Hydrogen in a lens-shaped cavity

Hard paraboloids keep an electron to r + z < 2 and r − z < 12, with H = −½∇² − 1/r, in atomic units. Enclose E, the lowest level with L_z = 1, in the 3D continuum.

Bounds are rounded outwards (lower ones down, upper ones up), as are the least and greatest ratios before they are added. Gaps come from the printed numbers.

The cavity runs from z = −6 to 1, so the free atom gives E ≥ −0.125. The ball of radius 1 about the nucleus fits inside, so a local-energy bound in it gives E ≤ 8.224. The ball of radius 7 contains the cavity, so a local-energy bound in it gives E ≥ −0.0875.

With ξ = r + z, η = r − z and ψ = (x + iy) f(ξ)g(η), r(H − ε)ψ/ψ = α(ξ) + β(η) − 1, where
  αf = −ξf″ − 2f′ − ½εξf,
  βg = −ηg″ − 2g′ − ½εηg.
For positive f and g that vanish at the wall, min α + min β ≥ 1 proves E ≥ ε, and max α + max β ≤ 1 proves E ≤ ε, since (H − ε)ψ/ψ then has one sign (Barta). Put ξ = 2t in f and η = 12t in g, with derivatives in t from now on. When a quotient's numerator and denominator are expanded in t^j(1 − t)^(n − j), it is a weighted mean of the ratios of their coefficients.

At ε = 0.33:
  αf = −½t f″ − f′ − 0.33t f, and a finite α needs f″(1) = −2f′(1),
  f = (1 − t)(7 − 5t + t²) = 7 − 12t + 6t² − t³,
  α = (12 − 8.31t + 1.65t² − 0.33t³)/(7 − 5t + t²),
  with ratios 12/7 ≈ 1.714, 27.69/16 ≈ 1.731, 21.03/12 ≈ 1.753, 5.01/3 ≈ 1.670.
  βg = −(1/12)t g″ − (1/6)g′ − 1.98t g, and a finite β needs g″(1) = −2g′(1),
  g = (1 − t)(1 + 4t + 4t² − 9t³ + 3t⁴) = 1 + 3t − 13t³ + 12t⁴ − 3t⁵,
  β = (−0.5 − 2.48t + 4.58t² − 15.42t³ + 17.82t⁴ − 5.94t⁵)/(1 + 4t + 4t² − 9t³ + 3t⁴),
  with ratios −0.5/1 ≈ −0.500, −4.98/9 ≈ −0.553, −10.34/30 ≈ −0.345, −21.56/37 ≈ −0.583, −11.7/18 ≈ −0.650, −1.94/3 ≈ −0.647.
Since 1.67 − 0.65 > 1, E ≥ 0.33.

At ε = 0.44:
  αf = −½t f″ − f′ − 0.44t f,
  f = (1 − t)(7 − 5t + t²) = 7 − 12t + 6t² − t³,
  α = (12 − 9.08t + 2.2t² − 0.44t³)/(7 − 5t + t²),
  with ratios 12/7 ≈ 1.714, 26.92/16 ≈ 1.683, 20.04/12 ≈ 1.670, 4.68/3 ≈ 1.560.
  6βg = −0.5t g″ − g′ − 15.84t g,
  g = (1 − t)(1 + 6t + 8t² − t³ − 15t⁴ + 7t⁵) = 1 + 5t + 2t² − 9t³ − 14t⁴ + 22t⁵ − 7t⁶,
  β = (−5 − 26.84t − 52.04t² + 56.28t³ − 131.16t⁴ + 237.6t⁵ − 110.88t⁶)/[6(1 + 6t + 8t² − t³ − 15t⁴ + 7t⁵)],
  with ratios −5/6 ≈ −0.833, −56.84/72 ≈ −0.789, −261.24/318 ≈ −0.822, −520.28/666 ≈ −0.781, −617.96/630 ≈ −0.981, −228.24/252 ≈ −0.906, −32.04/36 ≈ −0.890.
Since 1.72 − 0.78 < 1, E ≤ 0.44.

Polynomials fitted to flatten α and β do better, and are checked exactly. Numerical solutions guide the fits and each ε. The ranges are taken at ε ≈ E, and gaps are relative to the rise 0.512 above the free level. Degree 2 gave no enclosure.
degree | range of α | range of β | lower | upper | relative gap | seconds
3 | 0.016 | 0.57 | 0.28 | 0.58 | 0.59 | 0.2
4 | 0.0053 | 0.30 | 0.35 | 0.48 | 0.25 | 0.2
6 | 4.4e-6 | 0.013 | 0.3852 | 0.3890 | 0.0074 | 0.1
8 | 7.7e-10 | 1.9e-4 | 0.387061 | 0.387119 | 1.1e-4 | 0.1
11 | 8.3e-14 | 1.8e-6 | 0.38708932 | 0.38708987 | 1.1e-6 | 0.2
15 | 4.9e-15 | 1.6e-10 | 0.387089595275 | 0.387089595326 | 1.0e-10 | 0.2
α and β approach the separation constants 1.705 and −0.705 (uncertified).

Varying the limit on r + z:
limit on r + z | lower | upper
1.4 | 0.61915 | 0.61916
1.8 | 0.44931 | 0.44932
2 | 0.38708 | 0.38709
2.8 | 0.21757 | 0.21758